Hydrogen in a hard sphere with an axial octupole

In atomic units and without spin, H = ½p² − 1/r + 0.01(2z³ − 3x²z − 3y²z) in the continuum ball r < 4, with ψ = 0 at its wall. Enclose E, the lowest level with L_z = 2. Levels are counted within that sector.

Bounds are rounded outwards (lower ones and floors down, upper ones up). Gaps come from the printed numbers.

Split off U = 0.01(2z³ − 3x²z − 3y²z), which is at least −1.28 in the ball. The rest separates, and local energies bound its first levels:
level | orbital | at least | with U = −1.28
1 | 3d | 0.6213 | −0.6587
2 | 4f | 1.1430 | −0.1370
3 | 5g | 1.7299 | 0.4499
4 | 4d | 2.0684 | 0.7884
5 | 6h | 2.3869 | 1.1069
6 | 5f | 2.9223 | 1.6423

Try f = r²(4 − r)Y(2, 2), where Y(ℓ, m) are normalized spherical harmonics with Condon–Shortley signs.
  (2z³ − 3x²z − 3y²z)Y(2, 2) = r³[−(4√7/21)Y(3, 2) + (10√77/231)Y(5, 2)], and ⟨r³⟩ = 1344/55.
With ⟨½p²⟩ = 9/8 and ⟨1/r⟩ = 3/8, E ≤ 1.125 − 0.375 ≤ 0.7500, and the variance is 0.6020. Temple's bound E ≥ ⟨H⟩ − variance/(ρ − ⟨H⟩) needs a floor ρ under level 2 but above ⟨H⟩, and −0.1370 is too low.

To raise it, replace U by sU − 1.28(1 − s), so that every level rises with s. A floor ρ for one level then stays valid at larger s. There, each negative root of (H − ρ)v = μ(H − ρ)²v in a basis gives a floor ρ + 1/μ for one of the levels below (Lehmann). With 105 polynomials, and each s chosen beforehand from their Ritz values:
s | floor used | new floors, from level 1 | seconds, given the matrices
0.4 | 1.6423 for level 6 | −0.1504, 0.3759, 0.9605, 1.2973, 1.6195 | 0.04
0.6 | 1.6195 for level 5 | 0.1009, 0.6330, 1.2148, 1.5495 | 0.005
0.85 | 1.5495 for level 4 | 0.4126, 0.9550, 1.5318 | 0.004
1 | 1.5318 for level 3 | 0.5983, 1.1484 | 0.004
With ρ = 1.1484 as the floor for level 2, the single function f gives E ≥ 0.75000 − 0.6020/0.3984 ≥ −0.8. Four orthogonal functions, each normalized, do better:
function | row of H | row of H² | coefficient
r²(4 − r)Y(2, 2) | 0.75000, 0.49758, −0.13277, 0.10446 | 1.16449, 3.13211, −0.36676, 0.44885 | 50
r²(4 − r)(r − 14/5)Y(2, 2) | 0.49758, 2.55357, −0.08236, 0.08505 | 3.13211, 13.41907, −0.55011, 0.71468 | −12
r³(4 − r)Y(3, 2) | −0.13277, −0.08236, 1.37500, 0 | −0.36676, −0.55011, 3.48661, −0.01433 | 1
r⁵(4 − r)Y(5, 2) | 0.10446, 0.08505, 0, 2.96875 | 0.44885, 0.71468, −0.01433, 15.67758 | −1
That mixture has ⟨H⟩ ≈ 1630.25667/2646 ≈ 0.61612, ⟨H²⟩ ≈ 1053.02589/2646 ≈ 0.39797 and variance 0.0184, so 0.581 ≤ E ≤ 0.617.

Lehmann's lower bound is Temple's for the best mixture. Here it and Ritz's upper bound use polynomials in r, x, y and z that vanish at the wall, and Δ ≈ 0.550 is the distance to level 2.
degree | functions | Lehmann from 1.1484 | Ritz | gap/Δ | seconds, given the matrices
3 | 1 | −0.8 | 0.8 | 2.9 | 0.003
4 | 3 | 0.580 | 0.607 | 0.049 | 0.003
5 | 6 | 0.587 | 0.603 | 0.029 | 0.003
6 | 10 | 0.5918 | 0.5995 | 0.014 | 0.003
7 | 15 | 0.59803 | 0.59841 | 6.9e-4 | 0.003
9 | 28 | 0.598279 | 0.598349 | 1.3e-4 | 0.004
11 | 45 | 0.59834388 | 0.59834427 | 7.1e-7 | 0.004
The first floor, −0.1370, is below E itself.

The best function has ⟨2z³ − 3x²z − 3y²z⟩ ≈ −4.52 (f has 0), and its largest weights are 0.9640 on Y(2, 2), 0.0339 on Y(3, 2), 0.0020 on Y(5, 2), 6.8e-5 on Y(6, 2) and 2.9e-5 on Y(4, 2) (uncertified).

Scaling the applied field:
factor | steps in s | level 2's floor before | after | lower | upper
0.1 | 1 | 1.0150 | 1.1431 | 0.621121 | 0.621122
0.3 | 1 | 0.7590 | 1.1435 | 0.619251 | 0.619252
0.7 | 2 | 0.2470 | 1.1007 | 0.609979 | 0.609980
1 | 4 | −0.1370 | 1.1484 | 0.598343 | 0.598345
1.3 | 5 | −0.5210 | 1.1516 | 0.582906 | 0.582907